Six strictly correlated electrons in a row of three model atoms

On a continuous line, the density ρ is a sum of normalized peaks, with weights 0.9 for exp(−|x|), 3.1 for exp(−2|x − 3|) and 2 for exp(−2|x − 7|). Pairs at distance d repel with w = 1/d. V is the least mean repulsion of any plan, a joint distribution of the six positions with density ρ.

Bounds on the repulsion are rounded outwards (lower ones down, upper ones up). Gaps come from the printed numbers.

Let N(x) be the mean number to the left of x. For falling, convex w, Seidl's plan is optimal (Colombo, De Pascale and Di Marino): draw t uniformly from (0, 1), and put the electrons where N(x) = t, t + 1, t + 2, t + 3, t + 4 and t + 5. It keeps the count in every interval as steady as whole numbers allow. Here the electrons' territories meet at x = 1.89, 2.84, 3.23, 5.14 and 7.00.

To bound its energy, cut t into K equal slices. Since w is convex, a pair's mean repulsion in a slice is at least w at its mean distance (Jensen), and at most the chord of w there, drawn across all distances that the positions' ranges allow (w at the least, if they are unbounded). For K = 5, with the chords from unrounded positions:
t | ranges of the positions | mean positions | repulsion ≥ | ≤
0 to 0.2 | −∞ to −0.81, 1.89 to 2.25, 2.84 to 2.92, 3.23 to 3.34, 5.14 to 6.20, 7.00 to 7.11 | −1.813, 2.089, 2.882, 3.282, 5.812, 7.054 | 8.02 | 8.81
0.2 to 0.4 | −0.81 to −0.13, 2.25 to 2.47, 2.92 to 2.99, 3.34 to 3.49, 6.20 to 6.54, 7.11 to 7.26 | −0.430, 2.369, 2.957, 3.409, 6.393, 7.181 | 8.91 | 9.33
0.4 to 0.6 | −0.13 to 0.38, 2.47 to 2.63, 2.99 to 3.06, 3.49 to 3.69, 6.54 to 6.75, 7.26 to 7.46 | 0.114, 2.552, 3.024, 3.581, 6.652, 7.350 | 9.20 | 9.61
0.6 to 0.8 | 0.38 to 1.17, 2.63 to 2.74, 3.06 to 3.14, 3.69 to 4.04, 6.75 to 6.89, 7.46 to 7.81 | 0.7462, 2.6868, 3.0962, 3.8440, 6.8208, 7.6122 | 9.01 | 9.50
0.8 to 1 | 1.17 to 1.89, 2.74 to 2.84, 3.14 to 3.23, 4.04 to 5.14, 6.89 to 7.00, 7.81 to ∞ | 1.567, 2.794, 3.181, 4.443, 6.947, 8.306 | 8.37 | 9.66

Averaging over the slices, with the last upper bound standing for V in gap/V:
K | V ≥ | V ≤ | gap/V | time
1 | 8.07 | no bound | – | 0.02 s
2 | 8.47 | 12.99 | 52% | 0.02 s
5 | 8.702 | 9.382 | 7.8% | 0.04 s
20 | 8.764 | 8.818 | 0.62% | 0.2 s
100 | 8.7698 | 8.7735 | 0.042% | 0.7 s
500 | 8.77018 | 8.77055 | 0.0042% | 4 s

The dual certificate is the Kantorovich potential u, whose slope at x is the leftward force from the other electrons when one is at x. With u(−∞) = 0, uncertified and from unrounded positions:
x | ρ | N(x) | the others | u′ | u
−3 | 0.022 | 0.022 | 1.9, 2.8, 3.2, 5.4, 7.0 | 0.12 | 0.76
−2 | 0.061 | 0.061 | 2.0, 2.9, 3.3, 5.7, 7.0 | 0.17 | 0.90
−1 | 0.17 | 0.166 | 2.2, 2.9, 3.3, 6.1, 7.1 | 0.25 | 1.11
0 | 0.46 | 0.454 | 2.5, 3.0, 3.5, 6.6, 7.3 | 0.39 | 1.42
1 | 0.22 | 0.763 | 2.7, 3.1, 4.0, 6.9, 7.7 | 0.72 | 1.95
2 | 0.48 | 1.049 | −2.2, 2.9, 3.3, 5.6, 7.0 | 2.05 | 3.18
3 | 3.1 | 2.428 | −0.1, 2.5, 3.5, 6.6, 7.3 | −0.05 | 7.40
4 | 0.43 | 3.784 | 1.1, 2.7, 3.1, 6.9, 7.8 | −1.87 | 3.21
5 | 0.096 | 3.987 | 1.9, 2.8, 3.2, 7.0, 9.2 | −0.32 | 2.30
6 | 0.28 | 4.130 | −1.2, 2.1, 2.9, 3.3, 7.1 | 0.55 | 2.33
7 | 2.0 | 4.999 | 1.9, 2.8, 3.2, 5.1, 10.5 | −0.37 | 3.52
8 | 0.27 | 5.864 | 1.5, 2.8, 3.2, 4.2, 6.9 | −1.04 | 1.86
9 | 0.037 | 5.982 | 1.8, 2.8, 3.2, 4.9, 7.0 | −0.38 | 1.23

Moving the peaks, with their shapes fixed (K = 200):
centres | V ≥ | V ≤
0, 1.5, 3.5 | 12.2838 | 12.2857
0, 2.25, 5.25 | 9.9328 | 9.9343
0, 4.5, 10.5 | 7.6650 | 7.6663
0, 6, 14 | 7.1492 | 7.1507